Bazley's projection for a perturbed oscillator in five dimensions

A particle in five dimensions has H = −∇² + V with V = V₀ + P, V₀ = 4r² and P = 2/(r² + 1)² (ħ²/2m = 1). E₀ is its lowest energy with angular momentum ℓ = 1. Bound E₀ from below using only matrix elements of 1/P.

Bounds are rounded outwards (lower ones down, upper ones up). Gaps and percentages come from the rounded numbers as printed.

Writing ψ = rYf(r), with Y a spherical harmonic, makes f a radial function in 7 dimensions, with ∇²f = f″ + 6f′/r and weight r⁶.

With V₀ alone the levels are eₙ = 2(4n + 7), so E₀ ≥ 14. As P > 0, Cauchy–Schwarz gives P ≥ Σ|φᵢ⟩(M⁻¹)ᵢⱼ⟨φⱼ| over the first few eigenfunctions, with Mᵢⱼ = (φᵢ, φⱼ/P). This leaves all other levels unmoved. Here 1/P = r⁴/2 + r² + 1/2. In units of ‖φ₀‖², integrals are averages over e^(−2r²), with ⟨rⁿ⁺²⟩/⟨rⁿ⟩ = (n + 7)/4.

Start with φ₀ = e^(−r²):
  M₀₀ = ⟨1/2 + r² + r⁴/2⟩ = 1/2 + 7/4 + 63/32 = 135/32
The lowest level moves to 14 + 32/135 = 1922/135, which is under e₁ = 22 and so bounds E₀.

Add φ₁ = (1 − 4r²/7)e^(−r²), of energy 22 and squared norm 2/7:
  M₀₁ = ⟨1/2 + 5r²/7 − r⁴/14 − 2r⁶/7⟩ = 1/2 + 5/4 − 9/32 − 99/32 = −13/8
  M₁₁ = ⟨1/2 + 3r²/7 − 47r⁴/98 − 12r⁶/49 + 8r⁸/49⟩ = 1/2 + 3/4 − 423/224 − 297/112 + 1287/224 = 275/112
On this span the operator is diag(e) + M⁻¹diag(‖φ‖²) = [[396054/27661, 1664/27661], [5824/27661, 612862/27661]]. Its characteristic equation 27661E² − 1008916E + 8774692 = 0 has no root below 14.316, which is under e₂ = 30 and so bounds E₀.

Upper bound. Take f = (1 + r²)φ with φ = e^(−5r²/4), where the prefactor cancels the denominator of P. Averaging over the normalized φ², ⟨rⁿ⁺²⟩/⟨rⁿ⟩ = (n + 7)/5, so ⟨r²⟩ = 7/5, ⟨r⁴⟩ = 63/25 and ⟨r⁶⟩ = 693/125. Then
  norm = ⟨r⁴ + 2r² + 1⟩ = 63/25 + 14/5 + 1 = 158/25
  kinetic = ⟨25r⁶/4 + 5r⁴/2 + r²/4⟩ = 693/20 + 63/10 + 7/20 = 413/10
  potential = ⟨4r⁶ + 8r⁴ + 4r² + 2⟩ = 2772/125 + 504/25 + 28/5 + 2 = 6242/125
and E₀ ≤ (413/10 + 6242/125)/(158/25) = 22809/1580 < 14.437.

So 14.316 ≤ E₀ ≤ 14.437, a gap of 34% of the shift that P causes (0.355). Numerically (uncertified) E₀ ≈ 14.3554. On the same scale the lower bounds 14.000, 14.237 and 14.316 miss it by 100%, 33% and 11%, and the upper by 23%.